Bazley against Temple for (μ⁻, μ⁻, ¹¹B)

With rounded mass ratios and Coulomb forces alone, (μ⁻, μ⁻, ¹¹B) has masses 1, 1 and 97 and charges −1, −1 and 5. In the 3D continuum (ħ = 1),
H = p₁²/2 + p₂²/2 + p₃²/194 + 1/r₁₂ − 5/r₁₃ − 5/r₂₃.
E is the bottom of the spectrum at zero total momentum, with no exchange symmetry imposed.

Final and intermediate bounds are rounded outwards (lower ones down, upper ones up). Gaps come from the printed bounds.

1. Bazley's projection. Dropping p₃²/194 leaves the masses 1 and 1 around a fixed centre. Without 1/r₁₂ the ground state is exp(−5r₁₃ − 5r₂₃), at −25/2 − 25/2 = −25, and the next level is 75/8 higher. That alone gives E ≥ −25. The bare ground state has ⟨r₁₂⟩ = 35/(16·5) = 7/16, so by Cauchy–Schwarz 1/r₁₂ is at least 1/(7/16) times its projector. That lifts this one state and leaves the next level where it is.
E ≥ −25 + min(1/(7/16), 75/8) = −159/7 ≥ −22.715. It also shows that H's second level is at least −15.625.

2. Unscreened exponents. For ψ = exp(−4.95r₁₃ − 4.95r₂₃),
Hψ/ψ = −480249/19400 + 1/(970r₁₃) + 1/(970r₂₃) + 1/r₁₂ − (9801/38800)·cos θ, with θ the angle at 3.
1/r₁₃ has mean and standard deviation 4.95, and 1/r₂₃ has 4.95; cos θ has mean 0 and variance 1/3. These are independent.
⟨1/r₁₂⟩ = 5·4.95/8 = 3.09375
⟨1/r₁₂²⟩ = 2·4.95²/3 = 16.335, so Var(1/r₁₂) ≈ 6.7637
⟨1/(r₁₂r₁₃)⟩ = ⟨1/(r₁₂r₂₃)⟩ = 3·4.95²/4 ≈ 18.3769, so each covariance is about 3.0628
⟨cos θ/r₁₂⟩ = 4.95/8 = 0.61875
H's mean is −480249/19400 + (1/970)·4.95 + (1/970)·4.95 + 3.09375, between −21.652 and −21.651, so E ≤ −21.651. Its variance, about ((1/970)·4.95)² + ((1/970)·4.95)² + (9801/38800)²/3 + 6.7637 + (1/485)·3.0628 + (1/485)·3.0628 − (9801/19400)·0.61875, is at most 6.486.
Temple's inequality, mean − variance/(second level − mean), gives E ≥ −21.652 − 6.486/(21.651 − 15.625) ≥ −22.729.

3. Screened exponents. For ψ = exp(−4.6r₁₃ − 4.6r₂₃),
Hψ/ψ = −51842/2425 − 171/(485r₁₃) − 171/(485r₂₃) + 1/r₁₂ − (529/2425)·cos θ.
1/r₁₃ has mean and standard deviation 4.6, and 1/r₂₃ has 4.6.
⟨1/r₁₂⟩ = 5·4.6/8 = 2.875
⟨1/r₁₂²⟩ = 2·4.6²/3 ≈ 14.10667, so Var(1/r₁₂) ≈ 5.8410
⟨1/(r₁₂r₁₃)⟩ = ⟨1/(r₁₂r₂₃)⟩ = 3·4.6²/4 = 15.87, so each covariance is about 2.645
⟨cos θ/r₁₂⟩ = 4.6/8 = 0.575
H's mean is −51842/2425 − (171/485)·4.6 − (171/485)·4.6 + 2.875, between −21.747 and −21.746, so E ≤ −21.746. Its variance, about ((171/485)·4.6)² + ((171/485)·4.6)² + (529/2425)²/3 + 5.8410 − (342/485)·2.645 − (342/485)·2.645 − (1058/2425)·0.575, is at most 7.137.
Temple's inequality gives E ≥ −21.747 − 7.137/(21.746 − 15.625) ≥ −22.913.

4. Retuned exponents, aimed at Temple's bound. For ψ = exp(−4.8r₁₃ − 4.8r₂₃),
Hψ/ψ = −56448/2425 − 73/(485r₁₃) − 73/(485r₂₃) + 1/r₁₂ − (576/2425)·cos θ.
1/r₁₃ has mean and standard deviation 4.8, and 1/r₂₃ has 4.8.
⟨1/r₁₂⟩ = 5·4.8/8 = 3
⟨1/r₁₂²⟩ = 2·4.8²/3 = 15.36, so Var(1/r₁₂) ≈ 6.36
⟨1/(r₁₂r₁₃)⟩ = ⟨1/(r₁₂r₂₃)⟩ = 3·4.8²/4 = 17.28, so each covariance is about 2.88
⟨cos θ/r₁₂⟩ = 4.8/8 = 0.6
H's mean is −56448/2425 − (73/485)·4.8 − (73/485)·4.8 + 3, between −21.723 and −21.722, so E ≤ −21.722. Its variance, about ((73/485)·4.8)² + ((73/485)·4.8)² + (576/2425)²/3 + 6.36 − (146/485)·2.88 − (146/485)·2.88 − (1152/2425)·0.6, is at most 5.404.
Temple's inequality gives E ≥ −21.723 − 5.404/(21.722 − 15.625) ≥ −22.610.

Result: −22.610 ≤ E ≤ −21.746. Relative to the trial state's total binding, 21.746, the gaps are 15.0% (no repulsion), 4.5% (Bazley), 4.5% (Temple, unscreened exponents), 5.4% (Temple, screened exponents) and 4.0% (Temple, retuned exponents). A large basis gives −21.801 (uncertified), 0.809 above the lower bound and 0.055 below the upper. By Eckart's inequality, the ground state's weight in exp(−4.6r₁₃ − 4.6r₂₃) is at least (21.746 − 15.625)/(22.610 − 15.625) ≥ 0.87.

Second case. With rounded mass ratios and Coulomb forces alone, (π⁻, π⁻, ¹¹B) has masses 1, 1 and 73 and charges −1, −1 and 5. In the 3D continuum (ħ = 1),
H = p₁²/2 + p₂²/2 + p₃²/146 + 1/r₁₂ − 5/r₁₃ − 5/r₂₃.

1. Bazley's projection. Dropping p₃²/146 leaves the masses 1 and 1 around a fixed centre. Without 1/r₁₂ the ground state is exp(−5r₁₃ − 5r₂₃), at −25/2 − 25/2 = −25, and the next level is 75/8 higher. That alone gives E ≥ −25. The bare ground state has ⟨r₁₂⟩ = 35/(16·5) = 7/16, so by Cauchy–Schwarz 1/r₁₂ is at least 1/(7/16) times its projector.
E ≥ −25 + min(1/(7/16), 75/8) = −159/7 ≥ −22.715. It also shows that H's second level is at least −15.625.

2. Unscreened exponents. For ψ = exp(−4.93r₁₃ − 4.93r₂₃),
Hψ/ψ = −8992813/365000 − 9/(3650r₁₃) − 9/(3650r₂₃) + 1/r₁₂ − (243049/730000)·cos θ, with θ the angle at 3.
1/r₁₃ has mean and standard deviation 4.93, and 1/r₂₃ has 4.93; cos θ has mean 0 and variance 1/3. These are independent.
⟨1/r₁₂⟩ = 5·4.93/8 = 3.08125
⟨1/r₁₂²⟩ = 2·4.93²/3 ≈ 16.2033, so Var(1/r₁₂) ≈ 6.7092
⟨1/(r₁₂r₁₃)⟩ = ⟨1/(r₁₂r₂₃)⟩ = 3·4.93²/4 ≈ 18.2287, so each covariance is about 3.0381
⟨cos θ/r₁₂⟩ = 4.93/8 = 0.61625
H's mean is −8992813/365000 − (9/3650)·4.93 − (9/3650)·4.93 + 3.08125, between −21.581 and −21.580, so E ≤ −21.580. Its variance, about ((9/3650)·4.93)² + ((9/3650)·4.93)² + (243049/730000)²/3 + 6.7092 − (9/1825)·3.0381 − (9/1825)·3.0381 − (243049/365000)·0.61625, is at most 6.307.
Temple's inequality, mean − variance/(second level − mean), gives E ≥ −21.581 − 6.307/(21.580 − 15.625) ≥ −22.641.

3. Screened exponents. For ψ = exp(−4.6r₁₃ − 4.6r₂₃),
Hψ/ψ = −39146/1825 − 123/(365r₁₃) − 123/(365r₂₃) + 1/r₁₂ − (529/1825)·cos θ.
1/r₁₃ has mean and standard deviation 4.6, and 1/r₂₃ has 4.6.
⟨1/r₁₂⟩ = 5·4.6/8 = 2.875
⟨1/r₁₂²⟩ = 2·4.6²/3 ≈ 14.10667, so Var(1/r₁₂) ≈ 5.8410
⟨1/(r₁₂r₁₃)⟩ = ⟨1/(r₁₂r₂₃)⟩ = 3·4.6²/4 = 15.87, so each covariance is about 2.645
⟨cos θ/r₁₂⟩ = 4.6/8 = 0.575
H's mean is −39146/1825 − (123/365)·4.6 − (123/365)·4.6 + 2.875, between −21.676 and −21.675, so E ≤ −21.675. Its variance, about ((123/365)·4.6)² + ((123/365)·4.6)² + (529/1825)²/3 + 5.8410 − (246/365)·2.645 − (246/365)·2.645 − (1058/1825)·0.575, is at most 6.777.
Temple's inequality gives E ≥ −21.676 − 6.777/(21.675 − 15.625) ≥ −22.797.

4. Retuned exponents, aimed at Temple's bound. For ψ = exp(−4.8r₁₃ − 4.8r₂₃),
Hψ/ψ = −42624/1825 − 49/(365r₁₃) − 49/(365r₂₃) + 1/r₁₂ − (576/1825)·cos θ.
1/r₁₃ has mean and standard deviation 4.8, and 1/r₂₃ has 4.8.
⟨1/r₁₂⟩ = 5·4.8/8 = 3
⟨1/r₁₂²⟩ = 2·4.8²/3 = 15.36, so Var(1/r₁₂) ≈ 6.36
⟨1/(r₁₂r₁₃)⟩ = ⟨1/(r₁₂r₂₃)⟩ = 3·4.8²/4 = 17.28, so each covariance is about 2.88
⟨cos θ/r₁₂⟩ = 4.8/8 = 0.6
H's mean is −42624/1825 − (49/365)·4.8 − (49/365)·4.8 + 3, between −21.645 and −21.644, so E ≤ −21.644. Its variance, about ((49/365)·4.8)² + ((49/365)·4.8)² + (576/1825)²/3 + 6.36 − (98/365)·2.88 − (98/365)·2.88 − (1152/1825)·0.6, is at most 5.299.
Temple's inequality gives E ≥ −21.645 − 5.299/(21.644 − 15.625) ≥ −22.526.

Result: −22.526 ≤ E ≤ −21.675. Relative to the trial state's total binding, 21.675, the gaps are 15.3% (no repulsion), 4.8% (Bazley), 4.5% (Temple, unscreened exponents), 5.2% (Temple, screened exponents) and 3.9% (Temple, retuned exponents). A large basis gives −21.727 (uncertified). By Eckart's inequality, the ground state's weight in exp(−4.6r₁₃ − 4.6r₂₃) is at least (21.675 − 15.625)/(22.526 − 15.625) ≥ 0.87.